Raising a lower bound a few operators at a time: two C–H σ bonds of the molecule C₂H₇BS (SMILES CBSC)

The molecule C₂H₇BS (SMILES CBSC, with its heavy atoms numbered from the left). Bond lengths in Å: C1–H6, C1–H7 1.09. We keep 4 electrons in 4 delocalized RHF/6-31G* orbitals, named by their main parts, and freeze the other 36. Filled in the mean field: 1 = σ(C1–H6) + σ(C1–H7), 2 = σ(C1–H6) − σ(C1–H7). Empty: 3 = σ*(C1–H6) − σ*(C1–H7), 4 = σ*(C1–H6) + σ*(C1–H7).

Let a_p and b_p remove an up and a down electron from orbital p, and E_pq = a_p†a_q + b_p†b_q. Then H = Σ h_pq E_pq + ½ Σ (pq|rs) (E_pq E_rs − δ_qr E_ps) is defined by these rounded integrals, with h_pq = h_qp and (pq|rs) = (qp|rs) = (rs|pq). Any others are set to zero. That can drop small repulsion integrals, apart from their mean field, which we add to h. With that and the rounding, this H is only a model of the active space. Energies are in millihartree.
h11 = −2263, h22 = −1973, h33 = −1239, h44 = −1298, h14 = −220, h23 = −100
(11|11) = 603, (11|22) = 522, (11|33) = 515, (11|44) = 563, (22|22) = 511, (22|33) = 512, (22|44) = 500, (33|33) = 547, (33|44) = 512, (44|44) = 560
(12|12) = 135, (13|13) = 54, (14|14) = 116, (23|23) = 113, (24|24) = 65, (34|34) = 104
(11|14) = 84, (11|23) = 12, (22|14) = 40, (22|23) = 33, (33|14) = 43, (33|23) = 50, (44|14) = 73, (44|23) = 9
(12|13) = −43, (12|24) = −56, (12|34) = 106, (13|24) = 55, (13|34) = −51, (14|23) = 80, (24|34) = −61

E₀ is the lowest energy of this finite-basis H for N↑ = 2 up and N↓ = 2 down electrons. Write u_p = a_p†a_p and d_p = b_p†b_p for the occupations. ⟨H⟩ is linear in the moments, the expectation values of normal-ordered products, which make up the reduced density matrices (RDMs). As H is real, we can take the state to be real, so that a product and its adjoint have the same moment. We also average every state over exchanging up and down, so that ⟨d1⟩ = ⟨u1⟩ and so on. Minimizing ⟨H⟩ over all values of the moments that meet a chosen set of necessary conditions is a semidefinite program, and gives a lower bound (the variational 2-RDM method, or bootstrap).

The N-representability conditions that we impose are:
- Sum rules: ⟨(N↑ − 2)X⟩ = ⟨(N↓ − 2)X⟩ = 0, where X is 1, a_p†a_q or b_p†b_q.
- Products of occupations have the moments of some probability distribution over determinants. Any other moment has the box bounds ±0.5.
- The square O†O has ⟨O†O⟩ ≥ 0 for every real combination O of the operators in a chosen basis, so that their moment matrix ⟨A†B⟩ is positive semidefinite. It has a block for each way of changing N↑ and N↓, up to exchanging them: a†a (with b†b and 1), a†b, aa, ba, a†a†, a†b†, a and a†. Complete blocks give the P (pair), Q (hole pair) and G (particle–hole) conditions.

This H is small enough to diagonalize, so we do that first. To make a trial state, we take the main kets of the exact lowest state, and optimize and round their amplitudes. This trial state, which we don't normalize, gives an upper bound. In its kets, pq creates the singlet pair a_p†b_q† + a_q†b_p†, and pp creates a_p†b_p†.
ψ = 200|11 22⟩ − 14|11 33⟩ − 12|22 44⟩ − 8|11 44⟩ + 7|12 34⟩ − 5|22 33⟩ − 2|14 23⟩ + 2|33 44⟩
Its energy is U ≈ −5570.281, and its correlation energy, counted from its first ket, is 30. The orbitals hold 1.98, 1.98, 0.02 and 0.02 electrons. By the gap we mean U minus the lower bound, and by a gain or loss a rise or fall of the lower bound. We also solve with complete blocks beforehand, and use that bound and E₀ to judge our progress and decide when to stop.

We start with the operators that act only within orbitals {1, 4}:
Block a†a: 1, u1, a1†a4, a4†a1, u4, d1, b1†b4, b4†b1, d4
Block a†b: a1†b1, a1†b4, a4†b1, a4†b4
Block aa: a4a1
Block ba: b1a1, b4a1, b1a4, b4a4
Block a†a†: a1†a4†
Block a†b†: a1†b1†, a1†b4†, a4†b1†, a4†b4†
Block a: a1, a4
Block a†: a1†, a4†
The bound is then −8665.

At each step we look for single operators or small groups that would rule out the current minimizer, and shortlist them, mainly by cheap estimates that use ψ. We try each candidate by solving again, and keep the one that raises the bound most per operator. Those that we show or work through are picked afterwards: the winner, and a sample that favours large gains and violations. Choices are made before rounding, and ties or very near ties are broken arbitrarily. Gains, losses and computed bounds follow from the rounded gaps, so a very small gain or loss shows as zero. Moments, matrix entries, weights and other diagnostics are each rounded from unrounded values, so they can disagree in the last digits, or show as zero when small. Numbers are computed in floating point unless they are called proved. Proved bounds are rounded outwards, and the windows between them come from the printed numbers, as do percentages. By the minimizer we mean the optimal moments, taken near their analytic centre if they aren't unique.

The dual solution is a certificate: it writes ⟨H⟩ as the bound plus nonnegative terms, such as weighted squares. A term's slack is its value in ψ, so the slacks add up to the gap and show where the bound, or ψ, falls short. In a tight certificate, an operator's square can therefore have a large weight only if the operator nearly annihilates ψ. A certificate's split into squares isn't unique, so squares that we quote in different places can come from different splits.

Step 1. The gap is 3095. We try 29 candidates, and show 10.
Slack in each block or other part of the certificate, leaving out any that rounds to zero: box bounds 3071, determinants 16, a†a 2, a†b 2, aa 1, ba 2, a†b† 1.
Terms with most slack, taking at most one from each block: 424(0.5 + ⟨a1†b4†b3a2⟩) has 211; 424(0.5 + ⟨a1†b3†b4a2⟩) has 210; 320(0.5 + ⟨a1†b3†b2a4⟩) has 160.
(a) The minimizer has ⟨a1†b4†b3a2⟩ = −0.5 (0.00 in ψ; coefficient 424 in ⟨H⟩, counting every term with this moment), ⟨u1d4⟩ = 0 and ⟨u2d3⟩ = 0. For O = b4a1 + b3a2,
⟨O†O⟩ = ⟨u1d4⟩ + ⟨u2d3⟩ + 2⟨a1†b4†b3a2⟩ = 0.00 + 0.00 − 1.00 = −1.00, against less than 0.01 in ψ.
Adding b3a2 would constrain ⟨a1†b4†b3a2⟩, ⟨a2†b3†b4a4⟩, ⟨a1†b4†b2a3⟩ and ⟨a1†b1†b3a2⟩, whose box-bound terms have slack 211 + 122 + 110 + 86 = 529. It gains 526.
(b) The minimizer has ⟨a1†b2†b1a3⟩ = 0.5 (0.00 in ψ; coefficient −172 in ⟨H⟩), ⟨u1⟩ = 1.00, ⟨u3⟩ = 0 and ⟨u1d1⟩ = 1.00. For O = a1†b1 + a2†b3,
⟨O†O⟩ = [⟨u1⟩ − ⟨u1d1⟩] + [⟨u3⟩ − ⟨u2d3⟩] − 2⟨a1†b2†b1a3⟩ = 0.00 + 0.00 − 1.00 = −1.00, against 0.01 in ψ.
Adding a2†b3 would constrain ⟨a1†b3†b4a2⟩, ⟨a2†b4†b3a4⟩, ⟨a1†b2†b4a3⟩ and ⟨a1†b2†b1a3⟩, whose box-bound terms have slack 210 + 122 + 102 + 86 = 520. It gains 520.
Gains from other candidates: a2†a3 → 524; u3 → 10; b2†b3 → 524; b3†b2 → 311; a2†b3, a3†b2 and a3†b3 → 964; a3a2 → 102; a2†b3† → 521; a3†b2† → 521.
We keep b3a2. Since b3a2 takes an electron from the nearly empty orbital 3, it nearly annihilates ψ, and its square averages to only 0.0027 there. The new certificate has b3a2 in the square of b3a2 + 0.13 b4a1 − 0.08 b4a4 + 0.07 b1a4 + …, with weight 1604, and its cross terms with b3a2 supply all of the coefficient 424 of ⟨a1†b4†b3a2⟩ in ⟨H⟩.

In tables, O combines the new operators, and perhaps some already in the basis, so that its square has a negative average at the minimizer.

Step 2. The gap is 2569. We try 28 candidates, and show 7.
The off-diagonal moments that lower the minimizer's energy most, relative to ψ, are ⟨a1†b3†b4a2⟩ = −0.5 (0.00 in ψ; coefficient 424 in ⟨H⟩), ⟨u2a1†a4⟩ = −0.5 (0.00 in ψ; coefficient 384 in ⟨H⟩) and ⟨a1†b3†b2a4⟩ = −0.5 (0.00 in ψ; coefficient 320 in ⟨H⟩).
The minimizer has ⟨a1†b4†b2a2⟩ = 0.5 (0.00 in ψ; coefficient −224 in ⟨H⟩). For A = a1†b4† and B = a2†b2†,
⟨A†A⟩ = 1 − ⟨u1⟩ − ⟨u4⟩ + ⟨u1d4⟩ = 0.00
⟨A†B⟩ = ⟨a1†b4†b2a2⟩ = 0.5, ⟨B†B⟩ = 1 − 2⟨u2⟩ + ⟨u2d2⟩ = 0
So O = A − B has ⟨O†O⟩ = −1.0, against 0.01 in ψ.
Adding a2†b2† would constrain ⟨a1†b1†b2a2⟩, ⟨a1†b4†b2a2⟩ and ⟨a2†b2†b4a4⟩, whose box-bound terms have slack 136 + 112 + 60 = 308. It gains 310.
Other candidates:
add | O | ⟨O†O⟩ | in ψ | gain
b2†b3 | a1†a4 + b2†b3 | −1.0 | 0.02 | 507
a2†b2, a2†b3 | a1†b1 − a2†b2 + a2†b3 | −3.0 | 0.02 | 874
a2†b3 | a1†b1 + a2†b3 | −1.0 | 0.01 | 520
a2†b3, a3†b3 | a1†b1 + a2†b3 − a3†b3 | −3.0 | 0.01 | 850
b2a3 | b3a2 + b2a3 | −1.0 | 0.01 | 114
b3a3 | b4a1 − b3a3 | −1.0 | 0.01 | 325
We keep a2†b3. Since a2†b3 takes an electron from the nearly empty orbital 3, it nearly annihilates ψ, and its square averages to only 0.0061 there. The new certificate has a2†b3 in the square of a2†b3 − 0.13 a1†b4 + 0.07 a4†b4 − 0.07 a4†b1 + …, with weight 1638, and its cross terms with a2†b3 supply all of the coefficient 424 of ⟨a1†b3†b4a2⟩ in ⟨H⟩.

Step 3. The gap is 2049. We try 26 candidates, and show 11.
Slack by part: box bounds 2022, determinants 3, a†a 3, a†b 11, aa 1, ba 9.
Terms with most slack: 320(0.5 + ⟨a1†b3†b2a4⟩) has 160; 320(0.5 + ⟨a1†b2†b3a4⟩) has 146; 270(0.5 + ⟨a1†b1†b2a2⟩) has 136.
(a) The minimizer has ⟨d3a1†a4⟩ = −0.5 (0.00 in ψ; coefficient 172 in ⟨H⟩), ⟨u3⟩ = 0.01, ⟨u4⟩ = 0.00 and ⟨u1u4⟩ = 0. For O = u3 + b1†b4,
⟨O†O⟩ = ⟨u3⟩ + [⟨u4⟩ − ⟨u1u4⟩] + 2⟨d3a1†a4⟩ = 0.01 + 0.00 − 1.00 = −0.99, against 0.01 in ψ.
Adding u3 would constrain ⟨d3a1†a4⟩, whose box-bound term has slack 6. It gains 10. The new minimizer satisfies this square mainly by moving ⟨d3a1†a4⟩ from −0.5 to 0.
(b) The minimizer has ⟨a1†b4†b2a2⟩ = 0.5 (0.00 in ψ; coefficient −224 in ⟨H⟩), ⟨u1⟩ = 1.00, ⟨u2⟩ = 0.99, ⟨u1d4⟩ = 0.00 and ⟨u2d2⟩ = 0.99. For O = a1†b4† − a2†b2†,
⟨O†O⟩ = [1 − ⟨u1⟩ − ⟨u4⟩ + ⟨u1d4⟩] + [1 − 2⟨u2⟩ + ⟨u2d2⟩] − 2⟨a1†b4†b2a2⟩ = 0.00 + 0.01 − 1.00 = −0.99, against 0.01 in ψ.
Adding a2†b2† would constrain ⟨a1†b1†b2a2⟩, ⟨a1†b4†b2a2⟩ and ⟨a2†b2†b4a4⟩, whose box-bound terms have slack 136 + 112 + 60 = 308. It gains 302.
(c) The minimizer has ⟨a1†a3†a4a2⟩ = −0.5 (−0.01 in ψ; coefficient 104 in ⟨H⟩) and ⟨u2u3⟩ = 0. For O = a1†a4 − a2†a3,
⟨O†O⟩ = [⟨u4⟩ − ⟨u1u4⟩] + [⟨u3⟩ − ⟨u2u3⟩] + 2⟨a1†a3†a4a2⟩ = 0.00 + 0.01 − 1.00 = −0.99, against less than 0.01 in ψ.
Adding a2†a3 would constrain ⟨a1†b3†b2a4⟩, ⟨a1†b2†b3a4⟩, ⟨a1†a3†a4a2⟩, ⟨a1†a2†a4a3⟩ and 4 more, whose box-bound terms have slack 160 + 146 + 51 + 49 + 66 = 472. It gains 494.
Gains from other candidates: b2†b3 → 494; a1†b2 and a4†b3 → 159; a2†b2 → 354; a3†b2 → 109; a3†b3 → 330; b2a2 → 205; b3a3 → 321; a3†b3† → 151.
We keep a2†a3.

Step 4. The gap is 1555. We try 26 candidates, and show 11.
(a) The minimizer has ⟨a1†b3†b1a3⟩ = −0.5 (0.00 in ψ; coefficient 108 in ⟨H⟩), ⟨u1⟩ = 0.99, ⟨u3⟩ = 0.04, ⟨u1d1⟩ = 0.99 and ⟨u3d3⟩ = 0.03. For O = a1†b1 − a3†b3,
⟨O†O⟩ = [⟨u1⟩ − ⟨u1d1⟩] + [⟨u3⟩ − ⟨u3d3⟩] + 2⟨a1†b3†b1a3⟩ = 0.00 + 0.01 − 1.00 = −0.99, against 0.01 in ψ.
Adding a3†b3 would constrain ⟨a3†b4†b3a4⟩, ⟨a1†b3†b4a3⟩, ⟨a1†b3†b1a3⟩ and ⟨d3a2†a3⟩, whose box-bound terms have slack 105 + 102 + 54 + 29 = 290. It gains 294.
(b) The minimizer has ⟨a1†b2†b1a2⟩ = −0.5 (0.00 in ψ; coefficient 270 in ⟨H⟩), ⟨u2⟩ = 0.96 and ⟨u2d2⟩ = 0.95. For O = a1†b1 − a2†b2,
⟨O†O⟩ = [⟨u1⟩ − ⟨u1d1⟩] + [⟨u2⟩ − ⟨u2d2⟩] + 2⟨a1†b2†b1a2⟩ = 0.00 + 0.01 − 1.00 = −0.99, against 0.01 in ψ.
Adding a2†b2 would constrain ⟨a1†b2†b1a2⟩, ⟨a1†b2†b4a2⟩, ⟨a2†b4†b2a4⟩ and ⟨d2a2†a3⟩, whose box-bound terms have slack 136 + 112 + 65 + 5 = 318. It gains 346.
(c) The minimizer has ⟨a1†b4†b3a3⟩ = 0.5 (0.00 in ψ; coefficient −204 in ⟨H⟩) and ⟨u1d4⟩ = 0.00. For O = b4a1 − b3a3,
⟨O†O⟩ = ⟨u1d4⟩ + ⟨u3d3⟩ − 2⟨a1†b4†b3a3⟩ = 0.00 + 0.03 − 1.00 = −0.97, against 0.01 in ψ.
Adding b3a3 would constrain ⟨a3†b3†b4a4⟩, ⟨a1†b4†b3a3⟩, ⟨a1†b1†b3a3⟩ and ⟨d3a2†a3⟩, whose box-bound terms have slack 105 + 102 + 51 + 29 = 287. It gains 275.
Gains from other candidates: u2 → 10; u2, d2 and d3 → 44; b2†b3 → 115; d3 → 44; b2a2 → 209; b2a3 → 115; a1†b2† and a2†b1† → 133; a2†b2† → 293.
We keep a2†b2.

Step 5. The gap is 1209. We try 23 candidates, and show 11.
Slack by part: box bounds 1149, determinants 3, a†a 26, a†b 19, ba 11, a†b† 1.
(a) The minimizer has ⟨a1†b3†b1a3⟩ = −0.5 (0.00 in ψ; coefficient 108 in ⟨H⟩), ⟨u1⟩ = 0.99, ⟨u3⟩ = 0.04, ⟨u1d1⟩ = 0.99 and ⟨u3d3⟩ = 0.03. For O = a1†b1 − a3†b3,
⟨O†O⟩ = [⟨u1⟩ − ⟨u1d1⟩] + [⟨u3⟩ − ⟨u3d3⟩] + 2⟨a1†b3†b1a3⟩ = 0.00 + 0.01 − 1.00 = −0.99, against 0.01 in ψ.
Adding a3†b3 would constrain ⟨a2†b3†b2a3⟩, ⟨a3†b4†b3a4⟩, ⟨a1†b3†b4a3⟩ and ⟨a1†b3†b1a3⟩, whose box-bound terms have slack 113 + 105 + 102 + 54 = 374. It gains 368.
(b) The minimizer has ⟨a1†b4†b3a3⟩ = 0.5 (0.00 in ψ; coefficient −204 in ⟨H⟩), ⟨a1†b4†b2a2⟩ = 0.5 (0.00 in ψ; coefficient −224 in ⟨H⟩), ⟨a2†b2†b3a3⟩ = −0.5 (−0.07 in ψ; coefficient 226 in ⟨H⟩), ⟨u1d4⟩ = 0.00 and ⟨u2d2⟩ = 0.95. For O = b4a1 − b3a3 − 0.6 b2a2,
⟨O†O⟩ = ⟨u1d4⟩ + ⟨u3d3⟩ + 0.36⟨u2d2⟩ − 2⟨a1†b4†b3a3⟩ − 1.2⟨a1†b4†b2a2⟩ + 1.2⟨a2†b2†b3a3⟩ = 0.00 + 0.03 + 0.34 − 1.00 − 0.60 − 0.60 = −1.83, against 0.28 in ψ.
Adding b2a2 and b3a3 would constrain ⟨a1†b1†b2a2⟩, ⟨a1†b4†b2a2⟩, ⟨a3†b3†b4a4⟩, ⟨a1†b4†b3a3⟩ and 3 more, whose box-bound terms have slack 136 + 112 + 105 + 102 + 208 = 663. They gain 513, and separately they gain 174 and 250.
(c) The minimizer has ⟨u2⟩ = 0.96 and ⟨u4⟩ = 0.01. For O = a1†b4† − a2†b2†,
⟨O†O⟩ = [1 − ⟨u1⟩ − ⟨u4⟩ + ⟨u1d4⟩] + [1 − 2⟨u2⟩ + ⟨u2d2⟩] − 2⟨a1†b4†b2a2⟩ = 0.00 + 0.03 − 1.00 = −0.97, against 0.01 in ψ.
Adding a2†b2† would constrain ⟨a1†b1†b2a2⟩, ⟨a1†b4†b2a2⟩ and ⟨a2†b2†b4a4⟩, whose box-bound terms have slack 136 + 112 + 60 = 308. It gains 292.
Gains from other candidates: u2 → 10; b2†b3 → 114; a3†b2 → 107; a3a2 → 102; b2a2 → 174; b2a3 → 115; b3a3 → 250; a2†a3† → 102.
We keep a3†b3.

Step 6. The gap is 841. We try 22 candidates, and show 9.
Terms with most slack: 270(0.5 + ⟨a1†b1†b2a2⟩) has 136; 224(0.5 − ⟨a1†b4†b2a2⟩) has 112.
(a) The minimizer has ⟨a1†b2†b3a4⟩ = −0.212 (−0.04 in ψ; coefficient 320 in ⟨H⟩), ⟨u1⟩ = 0.99, ⟨u3⟩ = 0.048, ⟨u1u4⟩ = 0, ⟨u2u3⟩ = 0, ⟨a1†a2†a4a3⟩ = 0.049, ⟨a1†b4†b1a4⟩ = 0.00 and ⟨a2†b3†b2a3⟩ = −0.027. For O = a2†a3 + b2†b3 + 0.3 a4†a1 + 0.3 b4†b1,
⟨O†O⟩ = 2[⟨u3⟩ − ⟨u2u3⟩] + 0.18[⟨u1⟩ − ⟨u1u4⟩] + 2⟨a2†b3†b2a3⟩ − 1.2⟨a1†a2†a4a3⟩ + 1.2⟨a1†b2†b3a4⟩ + 0.18⟨a1†b4†b1a4⟩ = 0.096 + 0.178 − 0.054 − 0.059 − 0.254 + 0.000 = −0.093, against 0.13 in ψ.
Adding b2†b3 gains 6.
(b) The minimizer has ⟨a1†b4†b2a2⟩ = 0.5 (0.00 in ψ; coefficient −224 in ⟨H⟩), ⟨u2⟩ = 0.95, ⟨u4⟩ = 0.01, ⟨u1d4⟩ = 0.00 and ⟨u2d2⟩ = 0.93. For O = a1†b4† − a2†b2†,
⟨O†O⟩ = [1 − ⟨u1⟩ − ⟨u4⟩ + ⟨u1d4⟩] + [1 − 2⟨u2⟩ + ⟨u2d2⟩] − 2⟨a1†b4†b2a2⟩ = 0.00 + 0.03 − 1.00 = −0.97, against 0.01 in ψ.
Adding a2†b2† would constrain ⟨a1†b1†b2a2⟩, ⟨a1†b4†b2a2⟩ and ⟨a2†b2†b4a4⟩, whose box-bound terms have slack 136 + 112 + 60 = 308. It gains 294.
(c) The minimizer has ⟨a1†b4†b3a3⟩ = 0.5 (0.00 in ψ; coefficient −204 in ⟨H⟩) and ⟨u3d3⟩ = 0.02. For O = b4a1 − b3a3,
⟨O†O⟩ = ⟨u1d4⟩ + ⟨u3d3⟩ − 2⟨a1†b4†b3a3⟩ = 0.00 + 0.02 − 1.00 = −0.98, against 0.01 in ψ.
Adding b3a3 would constrain ⟨a3†b3†b4a4⟩, ⟨a1†b4†b3a3⟩ and ⟨a1†b1†b3a3⟩, whose box-bound terms have slack 105 + 102 + 51 = 258. It gains 255.
Gains from other candidates: a3†b2 → 107; a3a2 → 102; b2a2 and b3a3 → 516; a2†a3† → 102; a2†b2† and a3†b3† → 549; a3†b2† → 14.
We keep a2†b2†. The new certificate has a2†b2† in the square of a2†b2† + 0.47 a1†b1† + 0.23 a4†b4† − 0.2 a1†b4† + …, with weight 286, and its cross terms with a2†b2† supply all of the coefficient 270 of ⟨a1†b1†b2a2⟩ in ⟨H⟩.

Step 7. The gap is 547. We try 23 candidates, and show 9.
Slack by part: box bounds 467, determinants 3, a†a 31, a†b 24, ba 12, a†b† 10.
Off the diagonal, the energy is lowered most by ⟨u2a1†a4⟩ = −0.5 (0.00 in ψ; coefficient 384 in ⟨H⟩), ⟨a3†b3†b4a4⟩ = −0.5 (0.00 in ψ; coefficient 208 in ⟨H⟩), ⟨a1†b4†b3a3⟩ = 0.5 (0.00 in ψ; coefficient −204 in ⟨H⟩) and ⟨a1†a4†a3a2⟩ = −0.5 (0.00 in ψ; coefficient 204 in ⟨H⟩).
add | O | ⟨O†O⟩ | in ψ | gain
u2, u3, d2 | b1†b4 − 0.6 u2 + 0.6 d2 + 0.5 u3 | −1.6 | 0.01 | 9
u3 | u3 + b1†b4 | −0.94 | 0.015 | 9
b3†b2 | a2†a3 + 0.4 b3†b2 | −0.19 | 0.11 | 119
a1†b3, a3†b1, a3†b4 | a1†b3 + a3†b4 − 0.6 a3†b1 | −1.8 | 0.33 | 152
a1†b3, a3†b4 | a1†b3 + a3†b4 | −1.0 | 0.01 | 101
a3a2 | a4a1 + a3a2 | −1.0 | <0.01 | 102
b3a3 | b3a3 − 0.7 b4a1 − 0.7 b1a4 | −1.4 | 0.01 | 250
a2†a3† | a1†a4† + a2†a3† | −1.0 | <0.01 | 102
a3†b3† | a1†b4† + a4†b1† − 0.8 a3†b3† | −1.0 | 0.64 | 255
We keep a3†b3†.

Step 8. The gap is 292.0. We try 23 candidates, and show 12.
Terms with most slack: 204(0.5 + ⟨a1†a4†a3a2⟩) has 102; 167(0.5 + ⟨a3†b3†b4a4⟩) has 84.
(a) The minimizer has ⟨a1†a4†a3a2⟩ = −0.5 (0.00 in ψ; coefficient 204 in ⟨H⟩), ⟨u1u4⟩ = 0 and ⟨u2u3⟩ = 0.00. For O = a4a1 + a3a2,
⟨O†O⟩ = ⟨u1u4⟩ + ⟨u2u3⟩ + 2⟨a1†a4†a3a2⟩ = 0.00 + 0.00 − 1.00 = −1.00, against less than 0.01 in ψ.
Adding a3a2 would constrain ⟨a1†a4†a3a2⟩, whose box-bound term has slack 102. It gains 102.0.
(b) The minimizer has ⟨u1⟩ = 0.99, ⟨u2⟩ = 0.94, ⟨u3⟩ = 0.06 and ⟨u4⟩ = 0.00. For O = a1†a4† + a2†a3†,
⟨O†O⟩ = [1 − ⟨u1⟩ − ⟨u4⟩ + ⟨u1u4⟩] + [1 − ⟨u2⟩ − ⟨u3⟩ + ⟨u2u3⟩] + 2⟨a1†a4†a3a2⟩ = 0.01 + 0.00 − 1.00 = −0.99, against less than 0.01 in ψ.
Adding a2†a3† would constrain ⟨a1†a4†a3a2⟩, whose box-bound term has slack 102. It gains 102.0.
Gains from other candidates: u2 and d2 → 10.0; u3 → 10.0; u3 and d3 → 10.0; a3†a4 and b4†b3 → 82.3; b1†b3 and b2†b4 → 100.7; b1†b3, b2†b4 and b4†b3 → 104.7; b3†b2 → 33.1; d3 → 10.0; a3†b4 and a4†b3 → 81.9; b3a3 → 87.5.
We keep a3a2.

Step 9. The gap is 190.0. We try 22 candidates, and show 10.
Slack by part: box bounds 94, determinants 2, a†a 30, a†b 26, aa 1, ba 11, a†b† 26.
Terms with most slack: 167(0.5 + ⟨a3†b3†b4a4⟩) has 84; the square of a2†a3 + 0.23 b1†b4 + 0.23 b4†b1 + 0.07 a4†a1 + … with weight 695 has 30; the square of a2†b2† − 0.6 a1†b4† − 0.6 a4†b1† + 0.51 a1†b1† + … with weight 332 has 24.
(a) The minimizer has ⟨a3†b3†b4a4⟩ = −0.5 (0.00 in ψ; coefficient 208 in ⟨H⟩), ⟨u3d3⟩ = 0.05 and ⟨u4d4⟩ = 0.00. For O = b3a3 + b4a4,
⟨O†O⟩ = ⟨u3d3⟩ + ⟨u4d4⟩ + 2⟨a3†b3†b4a4⟩ = 0.05 + 0.00 − 1.00 = −0.95, against 0.019 in ψ.
Adding b3a3 would constrain ⟨a3†b3†b4a4⟩, whose box-bound term has slack 84. It gains 87.5.
(b) The minimizer has ⟨u3⟩ = 0.06, ⟨u4⟩ = 0.00 and ⟨u3u4⟩ = 0.00. For O = b3†b4 + 0.9 a4†a3,
⟨O†O⟩ = [⟨u4⟩ − ⟨u3u4⟩] + 0.81[⟨u3⟩ − ⟨u3u4⟩] + 1.8⟨a3†b3†b4a4⟩ = 0.00 + 0.05 − 0.90 = −0.85, against 0.023 in ψ.
Adding a4†a3 and b3†b4 would constrain ⟨a3†b3†b4a4⟩, whose box-bound term has slack 84. They gain 82.1, though neither helps alone.
(c) For O = a3†a4 + 0.9 b4†b3,
⟨O†O⟩ = [⟨u4⟩ − ⟨u3u4⟩] + 0.81[⟨u3⟩ − ⟨u3u4⟩] + 1.8⟨a3†b3†b4a4⟩ = 0.00 + 0.05 − 0.90 = −0.85, against 0.023 in ψ.
Adding a3†a4 and b4†b3 would constrain ⟨a3†b3†b4a4⟩, whose box-bound term has slack 84. They gain 82.1, though neither helps alone.
Gains from other candidates: u2 → 9.9; u3 → 9.9; a4†a3, b3†b1 and b3†b4 → 86.0; b2†b3 → 3.9; d3 → 9.9; a3†b4 and a4†b3 → 81.9; a3†b2† → 8.9.
We keep b3a3.

If a square averages to −v at the minimizer, forcing it up to zero should raise the bound by about kv²/2, where k is its stiffness. A new operator often gains more than that, since it allows other squares too. One extra solve gives the stiffness of every square: 1/k = gᵀ(∇²Φ)⁻¹g, where g is the gradient of that average with respect to the independent moments, and Φ = −μ Σ log det is the interior-point solver's barrier, summed over the blocks and scalar inequalities, at the central path's point with μ = gap/200. These estimates can be a poor guide, so we leave them out at steps where box bounds account for much of the gap, and out of a step's table, or its set of worked examples, if that has an estimate far above the gap.

Step 10. The gap is 102.5. We try 22 candidates, and show 9.
Slack by part: box bounds 10, determinants 2, a†a 34, a†b 29, ba 12, a†b† 16.
Terms with most slack: the square of a2†a3 + 0.29 u4 + 0.25 b1†b4 + 0.25 b4†b1 + … with weight 634 has 33; the square of a2†b3 − 0.31 a1†b4 − 0.22 a4†b1 + 0.14 a1†b1 + … with weight 518 has 23.
(a) The minimizer has ⟨a1†b2†b3a4⟩ = −0.26 (−0.04 in ψ; coefficient 320 in ⟨H⟩), ⟨u2⟩ = 0.93, ⟨u4⟩ = 0.007, ⟨u1u4⟩ = 0.000 and ⟨u2u3⟩ = 0.00. For O = b1†b4 + 0.3 a3†a2,
⟨O†O⟩ = [⟨u4⟩ − ⟨u1u4⟩] + 0.09[⟨u2⟩ − ⟨u2u3⟩] + 0.6⟨a1†b2†b3a4⟩ = 0.007 + 0.084 − 0.156 = −0.065, against 0.068 in ψ.
Adding a3†a2 would give the enlarged matrix the lowest eigenvalue −0.068, whose eigenvector's square has stiffness 12000, which suggests a gain of 28. It gains 46.2.
(b) For O = a1†a4 + 0.3 b3†b2,
⟨O†O⟩ = [⟨u4⟩ − ⟨u1u4⟩] + 0.09[⟨u2⟩ − ⟨u2u3⟩] + 0.6⟨a1†b2†b3a4⟩ = 0.007 + 0.084 − 0.156 = −0.065, against 0.068 in ψ.
Adding b3†b2 would give eigenvalue −0.10 and stiffness 6000, so we expect 30. It gains 47.0.
(c) The minimizer has ⟨a1†b1†b3a2⟩ = 0.11 (0.00 in ψ; coefficient −172 in ⟨H⟩), ⟨u1⟩ = 0.99, ⟨u3⟩ = 0.07, ⟨u1d1⟩ = 0.99 and ⟨u2d3⟩ = 0.01. For O = a1†b1† − a3†b2†,
⟨O†O⟩ = [1 − 2⟨u1⟩ + ⟨u1d1⟩] + [1 − ⟨u2⟩ − ⟨u3⟩ + ⟨u2d3⟩] − 2⟨a1†b1†b3a2⟩ = 0.01 + 0.01 − 0.22 = −0.20, against 0.008 in ψ.
Adding a3†b2† would give eigenvalue −0.11 and stiffness 2300, so we expect 14. It gains 8.8.
Gains from other candidates: u2 → 9.8; u3 → 9.8; u3 and d3 → 9.9; d3 → 9.8; a3†b2 → 31.6; b3a1 and b3a4 → 5.8.
We keep b3†b2.

Step 11. The gap is 55.5. We try 22 candidates, and show 8.
Terms with most slack: the square of a2†b3 − 0.37 a3†b3 − 0.27 a1†b4 + 0.16 a4†b4 + … with weight 758 has 15; the square of b3a2 − 0.32 b3a3 + 0.25 b4a1 − 0.23 b4a4 + … with weight 802 has 8; the square of a1†a4 + 0.27 b1†b4 + 0.16 a2†a3 + 0.13 b3†b2 + … with weight 1092 has 7.
(a) The minimizer has ⟨u2a1†a4⟩ = −0.5 (0.00 in ψ; coefficient 384 in ⟨H⟩) and ⟨d2a1†a4⟩ = 0.49 (0.00 in ψ; coefficient 160 in ⟨H⟩). For A = d2, B = a1†a4, C = b1†b4 and D = d1,
⟨A†A⟩ = ⟨u2⟩ = 0.97
⟨A†B⟩ = ⟨d2a1†a4⟩ = 0.49, ⟨B†B⟩ = ⟨u4⟩ − ⟨u1u4⟩ = 0.02
⟨A†C⟩ = ⟨u2a1†a4⟩ = −0.5, ⟨B†C⟩ = ⟨a1†b4†b1a4⟩ = 0.00, ⟨C†C⟩ = ⟨u4⟩ − ⟨u1u4⟩ = 0.02
⟨A†D⟩ = ⟨u1u2⟩ = 0.97, ⟨B†D⟩ = ⟨d1a1†a4⟩ = −0.01, ⟨C†D⟩ = ⟨a1†a4⟩ = −0.01, ⟨D†D⟩ = ⟨u1⟩ = 0.98
So O = A − 0.9B + 0.9C − 0.6D has ⟨O†O⟩ = −1.6, against 0.18 in ψ.
Adding d2 would give eigenvalue −0.71 and stiffness 130, so we expect 33. It gains 9.9.
(b) The minimizer has ⟨d3a1†a4⟩ = −0.5 (0.00 in ψ; coefficient 172 in ⟨H⟩), ⟨u1d3⟩ = 0.02 and ⟨u3d4⟩ = 0.01. For O = b3a1 + b3a4,
⟨O†O⟩ = ⟨u1d3⟩ + ⟨u3d4⟩ + 2⟨d3a1†a4⟩ = 0.02 + 0.01 − 1.00 = −0.97, against 0.01 in ψ.
Adding b3a1 and b3a4 would give eigenvalue −0.48 and stiffness 290, so we expect 33. They gain 5.9, though neither helps alone.
(c) The minimizer has ⟨u3⟩ = 0.03, ⟨u4⟩ = 0.02 and ⟨u1u4⟩ = 0. For O = a1†a4 + d3,
⟨O†O⟩ = [⟨u4⟩ − ⟨u1u4⟩] + ⟨u3⟩ + 2⟨d3a1†a4⟩ = 0.02 + 0.03 − 1.00 = −0.95, against 0.015 in ψ.
Adding d3 would give eigenvalue −0.80 and stiffness 110, so we expect 35. It gains 9.9.
Gains from other candidates: u2 → 9.9; u2, d2 and d3 → 10.0; u3 → 9.9; a2†b1† and a2†b4† → 5.9; a2†b3† → 5.2.
We keep d2.

Step 12. The gap is 45.6. We try 22 candidates, and show 10.
(a) The minimizer has ⟨a1†b2†b4a3⟩ = −0.161 (−0.03 in ψ; coefficient 220 in ⟨H⟩), ⟨u2⟩ = 0.97, ⟨u4⟩ = 0.017, ⟨u1d4⟩ = 0.007 and ⟨u2d3⟩ = 0.01. For O = a1†b4 − 0.2 a3†b2,
⟨O†O⟩ = [⟨u4⟩ − ⟨u1d4⟩] + 0.04[⟨u2⟩ − ⟨u2d3⟩] + 0.4⟨a1†b2†b4a3⟩ = 0.0100 + 0.0384 − 0.0644 = −0.0160, against 0.030 in ψ.
Adding a3†b2 would give eigenvalue −0.038 and stiffness 10000, so we expect 7.2. It gains 6.7.
(b) The minimizer has ⟨a2†b2†b4a4⟩ = −0.092 (−0.04 in ψ; coefficient 130 in ⟨H⟩), ⟨a2†b2†b3a3⟩ = −0.132 (−0.07 in ψ; coefficient 226 in ⟨H⟩), ⟨a3†b3†b4a4⟩ = −0.005 (0.004 in ψ; coefficient 208 in ⟨H⟩), ⟨u2d2⟩ = 0.96, ⟨u3d3⟩ = 0.027 and ⟨u4d4⟩ = 0.010. For O = b4a4 + 0.8 b3a3 + 0.2 b2a2,
⟨O†O⟩ = ⟨u4d4⟩ + 0.64⟨u3d3⟩ + 0.04⟨u2d2⟩ + 1.6⟨a3†b3†b4a4⟩ + 0.4⟨a2†b2†b4a4⟩ + 0.32⟨a2†b2†b3a3⟩ = 0.010 + 0.017 + 0.038 − 0.008 − 0.037 − 0.042 = −0.022, against 0.017 in ψ.
Adding b2a2 would give eigenvalue −0.022 and stiffness 25000, so we expect 6.1. It gains 3.7.
(c) The minimizer has ⟨a1†b1†b3a2⟩ = 0.076 (0.00 in ψ; coefficient −172 in ⟨H⟩), ⟨u1⟩ = 0.98, ⟨u3⟩ = 0.03, ⟨u1u2⟩ = 0.97, ⟨u1u3⟩ = 0.02 and ⟨u2u4⟩ = 0. For O = a1†a3 − 0.8 b2†b1 + 0.2 b4†b2,
⟨O†O⟩ = [⟨u3⟩ − ⟨u1u3⟩] + 0.64[⟨u1⟩ − ⟨u1u2⟩] + 0.04[⟨u2⟩ − ⟨u2u4⟩] − 1.6⟨a1†b1†b3a2⟩ + 0.4⟨a1†b2†b4a3⟩ = 0.010 + 0.006 + 0.039 − 0.122 − 0.064 = −0.131, against 0.034 in ψ.
Adding a1†a3, b2†b1 and b4†b2 would give eigenvalue −0.073 and stiffness 2600, so we expect 6.9. They gain 7.4, though none of them helps alone.
Gains from other candidates: a2†a1, a4†a2 and b1†b3 → 7.4; a3†a2 → 1.7; a1†b3, a2†b1 and a4†b2 → 4.3; b1a2, b4a3 and b3a4 → 7.0; b2a3 → 1.9; a2†b3† → 5.3; a3†b2† → 5.3.
We keep a3†b2. The new certificate has a3†b2 in the square of a1†b4 + 0.49 a2†b3 − 0.38 a1†b1 − 0.15 a3†b2 + …, with weight 309, and its cross terms with a3†b2 supply 96 of the coefficient 220 of ⟨a1†b2†b4a3⟩ in ⟨H⟩.

Step 13. The gap is 38.9. We try 22 candidates, and show 6.
Slack by part: determinants 3.3, a†a 9.6, a†b 11.9, aa 0.3, ba 9.3, a†a† 0.1, a†b† 4.4.
Terms with most slack: the square of b3a2 − 0.4 b3a3 − 0.22 b4a4 + 0.22 b4a1 + … with weight 780 has 9; the square of a1†a4 + 0.23 b1†b4 + 0.14 b3†b2 + 0.19 + … with weight 929 has 7.
Off the diagonal, the energy is lowered most by ⟨a1†b2†b3a4⟩ = −0.12 (−0.04 in ψ; coefficient 320 in ⟨H⟩), ⟨a1†b2†b4a3⟩ = −0.12 (−0.03 in ψ; coefficient 220 in ⟨H⟩) and ⟨a2†a3⟩ = 0.034 (0.000 in ψ; coefficient −400 in ⟨H⟩).
add | lowest eigenvector of the enlarged matrix | eigenvalue −v | eigenvector's square in ψ | k | kv²/2 | gain
a1†a2, a4†a3 | 0.8 a1†a2 + 0.6 a4†a3 | −0.016 | 0.0022 | 27000 | 3.5 | 2.3
a3†a2 | 0.8 b1†b4 + 0.5 a2†a3 + 0.4 a1†a4 + 0.1 a3†a2 + … | −0.0060 | 0.0070 | 110000 | 2.0 | 1.7
b2a2 | 0.7 b4a4 + 0.7 b3a3 − 0.2 b3a2 + 0.1 b2a2 + … | −0.022 | 0.0092 | 31000 | 7.5 | 5.6
a1†a3†, a2†a4† | 0.8 a1†a3† + 0.6 a2†a4† | −0.016 | 0.0004 | 30000 | 3.8 | 2.3
a2†b3† | 0.7 a2†b3† − 0.7 a1†b1† − 0.04 a3†b3† − 0.04 a4†b4† + … | −0.057 | 0.0023 | 2900 | 4.7 | 4.4
a3†b2† | 0.7 a3†b2† − 0.7 a1†b1† − 0.04 a3†b3† − 0.04 a4†b4† + … | −0.057 | 0.0023 | 2900 | 4.7 | 4.4
We keep b2a2. To see why b3a3 and b2a2 go together, note that b3a3|11 33⟩ = b2a2|11 22⟩. These kets have amplitudes −14 and 200 in ψ, so they cancel in b3a3 + 0.07 b2a2. Its square averages to 0.00065 in ψ, against 0.0055 for b3a3 alone. The new certificate has b2a2 in the square of b3a2 − 0.58 b3a3 − 0.5 b4a4 − 0.1 b2a2 + …, with weight 430, and its cross terms with b2a2 supply 49 of the coefficient 226 of ⟨a2†b2†b3a3⟩ in ⟨H⟩.

Steps 14 to 20, showing only what we keep:
step | gap | add | O | ⟨O†O⟩ | in ψ | gain
14 | 33.3 | b2a1, b1a2, b4a3, b3a4 | b4a3 + b3a4 + 0.2 b2a1 + 0.2 b1a2 | −0.077 | 0.028 | 10.7
15 | 22.61 | a2†b3† | a1†b1† − a2†b3† | −0.13 | 0.008 | 6.44
16 | 16.17 | a1†a2, b1†b2, b4†b3 | b4†b3 + 0.8 b1†b2 + 0.7 a1†a2 | −0.033 | 0.0049 | 7.69
17 | 8.48 | a3†a2 | a1†a4 + 0.7 b1†b4 + 0.1 a3†a2 + 0.1 b3†b2 + 0.05 b4†b1 | −0.0033 | 0.0076 | 1.10
18 | 7.38 | a3†b4, a4†b3 | a3†b4 + 0.9 a4†b3 | −0.010 | 0.0021 | 1.48
19 | 5.90 | b2†b3 | b2†b3 + 0.7 a2†a3 + 0.1 a4†a1 + 0.07 a3†a2 + 0.07 b4†b1 | −0.0052 | 0.0056 | 0.86
20 | 5.04 | a4†a3 | a1†a2 + b1†b2 + 0.9 a4†a3 + 0.9 b4†b3 | −0.0061 | 0.0031 | 0.64

With 26 operators added, the bound is −5574.68 and the gap is 4.40. We stop here to keep the program small.

To judge what completing one block would gain, we can add up kv²/2 over the negative eigenvectors that it would have at the last minimizer:
block | lowest eigenvalue | Σ kv²/2 | gain
a†a | −0.0058 | 2.0 | 3.18
a†b | −0.0017 | 0.18 | 0.37
aa | 0 | 0 | 0.00
ba | −0.0024 | 0.20 | 0.23
a†a† | 0 | 0 | 0.00
a†b† | −0.0054 | 0.54 | 0.49
Completing every block, which gives all of P, Q and G, would leave a gap of 1.082. Adding the T1 and T2 conditions as well, ⟨O†O + OO†⟩ ≥ 0 for every cubic O, would leave 0.056.

To see which of the first 18 choices still matter, we take each out of the final basis in turn:
operators | gain when added | loss if removed now
b3a2 | 526 | 16.55
a2†b3 | 520 | 30.8
a2†a3 | 494 | 0.88
a2†b2 | 346 | 176.7
a3†b3 | 368 | 158.1
a2†b2† | 294 | 139.4
a3†b3† | 255 | 1.46
a3a2 | 102.0 | 101.8
b3a3 | 87.5 | 12.97
b3†b2 | 47.0 | 0.90
d2 | 9.9 | 10.04
a3†b2 | 6.7 | 1.46
b2a2 | 5.6 | 8.16
b2a1, b1a2, b4a3, b3a4 | 10.7 | 18.13
a2†b3† | 6.44 | 10.17
a1†a2, b1†b2, b4†b3 | 7.69 | 6.26
a3†a2 | 1.10 | 0.90
a3†b4, a4†b3 | 1.48 | 2.17

Call an orbital full if it holds over 1.5 electrons in ψ, empty if under 0.5, and otherwise half-full. This is what the bound loses when a whole class of operators is taken out of the basis, leaving aside the constant and any linear operators:
takes electrons from | puts them into | operators | loss
full | full | 7 | 461
empty | full | 6 | 330
full | empty | 6 | 66.8
empty | empty | 8 | 362
empty, full | – | 5 | 129.8
full, full | – | 4 | 22.86
empty, empty | – | 4 | 35.9
– | empty, full | 4 | 23.43
– | full, full | 2 | 149.4
– | empty, empty | 2 | 3.13

The sum-of-squares certificate for the conditions that we chose, rounded to rational numbers and verified in exact arithmetic, proves E₀ ≥ −5574.69. These are some of its main squares:
weight | operator | slack
644 | b4a4 + 0.62 b3a3 − 0.18 b3a2 − 0.08 b4a1 + … | 0.05
427 | b4a3 + b3a4 + 0.11 b2a1 + 0.11 b1a2 | 0.60
287 | b2†b3 − 0.56 u4 − 0.5 u1 + 0.77 + … | 0.58
167 | b1†b4 + 0.68 u4 + 0.67 u1 − 0.67 + … | 0.46
145 | a2†b2† + 0.9 a1†b1† − 0.61 a2†b3† − 0.47 a1†b4† + … | 0.07
139 | a1†a4 + 0.49 d1 + 0.43 a2†a3 − 0.39 + … | 0.19
Note that u1|11 22⟩ = |11 22⟩. So this ket of ψ is annihilated by u1 − 1. Its square averages to 0.008 in ψ, against 1.0 for u1 alone.

With the trial state, we have proved −5574.69 ≤ E₀ ≤ −5570.28, a window of 4.41, or 15% of ψ's correlation energy. Our earlier diagonalization gave E₀ ≈ −5570.34, so the lower bound is off by 4.35 and the upper by 0.06.